The mixture A₂₀B₂₀ in a two-dimensional trap, with Gaussian forces

20 bosons A of mass 6 and 20 bosons B of mass 1 move in ℝ², each with p²/2m + ½mx² (ħ = ω = 1). A pair at distance r has V = 0.2 exp(−r²/2.25) for AA, V = 0.8 exp(−r²/2.25) for AB and V = −0.2 exp(−r²/2.25) for BB. E is the ground-state energy.

Bounds, including those on the pairs' levels, are rounded outwards (lower ones down, upper ones up). The gap and percentages come from the printed numbers.

The total mass is 120 + 20 = 140. Post's identity makes H − 1 a sum of pair terms ½wp² + ½kr² + V, with k = mm′/140 and w = (m + m′)²/(140mm′). Bazley's projection certifies their levels.
pair | number | k | w | √(wk) | first order | level ≥
AA | 190 | 9/35 | 1/35 | 0.08571 | 0.0857 + 0.1742 | 0.2561
AB | 400 | 3/70 | 7/120 | 0.05000 | 0.0500 + 0.5268 | 0.2397
BB | 190 | 1/140 | 1/35 | 0.01429 | 0.0143 − 0.1059 | −0.1335
So E ≥ 1 + 190 × 0.2561 + 400 × 0.2397 − 190 × 0.1335 = 120.1740.

The internal kinetic energy of A₂₀ and B₂₀ can be reshared, since any normalized mix of pᵢ − P/N, pⱼ − P′/N′ and two species' relative momentum is conjugate to r, with P and P′ their total momenta. A share s from N bosons of total mass M gives like pairs w = 4s/M, and n unlike pairs √w = Σ√(s(N − 1)²/Mn) + √((M + M′)²/140MM′n). A gives 0.72 (was 6/7) to AA and 0.28 (was 1/7) to AB; B gives 0.39 (was 6/7) to AB and 0.61 (was 1/7) to BB (0.37 s to optimize).
pair | w, rounded down | √(wk) | first order | level ≥
AA | 0.72 × 1/30 ≥ 0.024000 | 0.07856 | 0.0786 + 0.1761 | 0.2510
AB | [√(0.28 × 361/48000) + √(0.39 × 361/8000) + √(7/48000)]² ≥ 0.036338 | 0.03946 | 0.0395 + 0.5677 | 0.2284
BB | 0.61 × 1/5 ≥ 0.12200 | 0.02952 | 0.0295 − 0.0705 | −0.0763
Now E ≥ 1 + 190 × 0.2510 + 400 × 0.2284 − 190 × 0.0763 = 125.5530.

From above take exp(−½Σar²), with a = 0.203 for AA, 0.00043 for AB and 0.0553 for BB. A pair has ⟨r²⟩ = R and ⟨exp(−r²/2.25)⟩ = (1 + R/2.25)^(−1), where R is its resistance in a network of conductances a. Modes within A have stiffness 20 × 0.203 + 20 × 0.00043 = 4.0686 and within B have stiffness 20 × 0.00043 + 20 × 0.0553 = 1.1146. Energies are rounded up.
pair | R | (1/2)a(1/m + 1/m′) | (1/2)kR | ⟨V⟩ | all such pairs
AA | 2/4.0686 ≈ 0.4916 | 0.0339 | 0.0633 | 0.1642 | 49.6660
AB | (19/20)/4.0686 + (19/20)/1.1146 + 1/0.1720 ≈ 6.900 | 0.0003 | 0.1479 | 0.1968 | 138.0000
BB | 2/1.1146 ≈ 1.794 | 0.0553 | 0.0065 | −0.1112 | −9.3860
With the centre of mass, E ≤ 179.2800.

So 125.5530 ≤ E ≤ 179.2800. The gap 53.7270 is 41% of the trial state's Σ|⟨V⟩| = 131, and resharing closed 9% of Post's. Gaussians of the unrounded widths overshoot the reshared levels by totals of 0.1732 for AA, 47.5733 for AB and 1.0631 for BB, leaving 4.9174 for the trial state's extra kinetic energy and rounding. Repulsion wins, as E is above the free 40.

Changing only AB gives:
V for AB | A's share to AB | Post | reshared | upper
−0.8 exp(−r²/2.25) | 0.84 | −216.746 | −208.922 | −208.713
0.4 exp(−r²/2.25) | 0.21 | 103.214 | 109.593 | 133.126
1.6 exp(−r²/2.25) | 0.33 | 136.414 | 141.234 | 244.217